A dilute two-dimensional Bose gas with four repulsive steps

Spinless bosons fill the plane, with ħ = mass = 1 and a pair potential v(r) that is 100 up to r = 0.7, 25 up to r = 0.8, 4 up to r = 0.9, 1 up to r = 1 and 0 beyond. We bound the ground-state energy per particle, e, in the thermodynamic limit, at the densities n = 0.0002, n = 5×10⁻⁷, n = 5×10⁻¹⁶ and n = 10⁻³⁶.

Bounds on e are rounded outwards (lower ones down, upper ones up), and the gaps between them come from the printed numbers. Each k² is rounded down.

Solve ∇²f = vf outwards, with I₀(κr) and K₀(κr), κ = √v: κ = 10 gives f′/f = 9.255 at r = 0.7, κ = 5 gives f′/f = 5.743 at r = 0.8, κ = 2 gives f′/f = 3.575 at r = 0.9 and κ = 1 gives f′/f = 2.477 at r = 1. Matching ln(r/a) gives the scattering length a = exp(−1/2.477) = 0.6678. Energies marked * are in units of the dilute limit, 2πn/|ln na²|.

Dyson's lemma. If −∇²f + vf = k²f has f > 0 and f′ ≥ 0 up to R, then integrating along rays in the other particles' Voronoi cells gives H ≥ k²X/2, where X counts the particles with a neighbour within R. The others form a packing, so their share is at most 2/(√3 nR²) (Thue), and e ≥ k²(1 − share)/2.

From above, take such an f with f′(b) just above 0, scaled to 1 from b on. Its product over pairs has e = (n/2)∫g(v − ½∇²ln f) (Jackson–Feenberg). The bracket is nonnegative, and as f ≤ 1 the pair distribution obeys g ≤ f²/(1 − h)², with h = n∫(1 − f²). So e ≤ e₂/(1 − h)², where e₂ = (n/2)∫(f′² + vf²).

Quantity | n = 0.0002 | n = 5×10⁻⁷ | n = 5×10⁻¹⁶ | n = 10⁻³⁶
na² | 0.0000892 | 2.23×10⁻⁷ | 2.23×10⁻¹⁶ | 4.46×10⁻³⁷
R | 110 | 2100 | 6.7×10⁷ | 1.5×10¹⁸
k² | 0.0000376 | 6.19×10⁻⁸ | 2.51×10⁻¹⁷ | 2.14×10⁻³⁸
packed share | 0.477 | 0.524 | 0.514 | 0.5132
e* ≥ | 0.0729 | 0.0718 | 0.0699 | 0.0693
b | 30 | 600 | 2×10⁷ | 4×10¹⁷
h | 0.077465 | 0.04286 | 0.01853 | 0.00618
e₂* | 1.296426 | 1.16502 | 1.06158 | 1.0286
e* ≤ | 1.5233 | 1.2717 | 1.1021 | 1.0415

Cells (Lieb–Yngvason). In Neumann cells of side ℓ, keep a share η of the kinetic energy, with gap Δ = ηπ²/(2ℓ²), and turn the rest into UX, with U = (1 − η)k²/2. In the constant state |0⟩ of p particles, let q be the chance that a pair is within R, and q₀ ≤ 1 its value without walls. Then ⟨X⟩ ≥ x = p(q/q₀)(1 − (1 − q₀)^(p−1)), and counting pairs gives ⟨X²⟩/⟨X⟩ ≤ w = min(p, p(p − 1)q[2 + (p − 2)(4q₀ + (p − 3)q)]/x). Since X ≥ X|0⟩⟨0|X/⟨X⟩, the cell's energy Eₚ is at least the smaller root of E² − (Δ + Uw)E + ΔUx, and E₁ = 0. If Eₚ ≥ μp − c up to a p at which Eₚ ≥ μp, superadditivity extends that to all p, and e ≥ μ − c/(nℓ²). The tables show a few p, and their x, w and Eₚ* use unrounded inputs.

n = 0.0002: ℓ = 99, R = 33, k² = 0.000574 and η = 0.66 give Δ* = 2.47, U* = 0.724 and q = 0.2565. Take μ* = 0.2145.
p | 2 | 3 | 5
x | 0.5129 | 1.270 | 3.014
w | 2.000 | 3.000 | 5.000
Eₚ* | 0.2500 | 0.5555 | 1.074
Eₚ* − μ*p | −0.179 | −0.088 | 0.0015
The worst of all p ≤ 5 is p = 1, so e* ≥ 0.2145 − 0.2145/1.9602, which certifies 0.105.

n = 5×10⁻⁷: ℓ = 2100, R = 640, k² = 7.95×10⁻⁷ and η = 0.6 give Δ* = 3.27, U* = 0.775 and q = 0.2206. Take μ* = 0.2438.
p | 2 | 4 | 6
x | 0.4412 | 1.950 | 3.728
w | 2.000 | 4.000 | 6.000
Eₚ* | 0.2445 | 0.9047 | 1.464
Eₚ* − μ*p | −0.2431 | −0.0705 | 0.0012
The worst of all p ≤ 6 is p = 1, so e* ≥ 0.2438 − 0.2438/2.205, which certifies 0.133.

n = 5×10⁻¹⁶: ℓ = 6.3×10⁷, R = 2×10⁷, k² = 3.03×10⁻¹⁶ and η = 0.38 give Δ* = 5.42, U* = 1.08 and q = 0.2364. Take μ* = 0.3877.
p | 2 | 4 | 6
x | 0.4727 | 2.033 | 3.812
w | 2.000 | 4.000 | 6.000
Eₚ* | 0.3839 | 1.431 | 2.330
Eₚ* − μ*p | −0.3915 | −0.1198 | 0.0038
The worst of all p ≤ 6 is p = 2, so e* ≥ 0.3877 − 0.3915/1.9845, which certifies 0.190.

n = 10⁻³⁶: ℓ = 1.4×10¹⁸, R = 4.9×10¹⁷, k² = 2.06×10⁻³⁷ and η = 0.23 give Δ* = 7.71, U* = 1.06 and q = 0.2780. Take μ* = 0.4796.
p | 2 | 4 | 6
x | 0.5560 | 2.217 | 3.953
w | 2.000 | 4.000 | 6.000
Eₚ* | 0.4851 | 1.778 | 2.884
Eₚ* − μ*p | −0.4741 | −0.1404 | 0.0064
The worst of all p ≤ 6 is p = 1, so e* ≥ 0.4796 − 0.4796/1.96, which certifies 0.234.

Result | n = 0.0002 | n = 5×10⁻⁷ | n = 5×10⁻¹⁶ | n = 10⁻³⁶
e* ≥, cells reoptimized for Temple's Ux(Δ − Uw)/(Δ − Ux) | 0.0807 | 0.0877 | 0.159 | 0.216
best gap/upper bound | 93% | 90% | 83% | 78%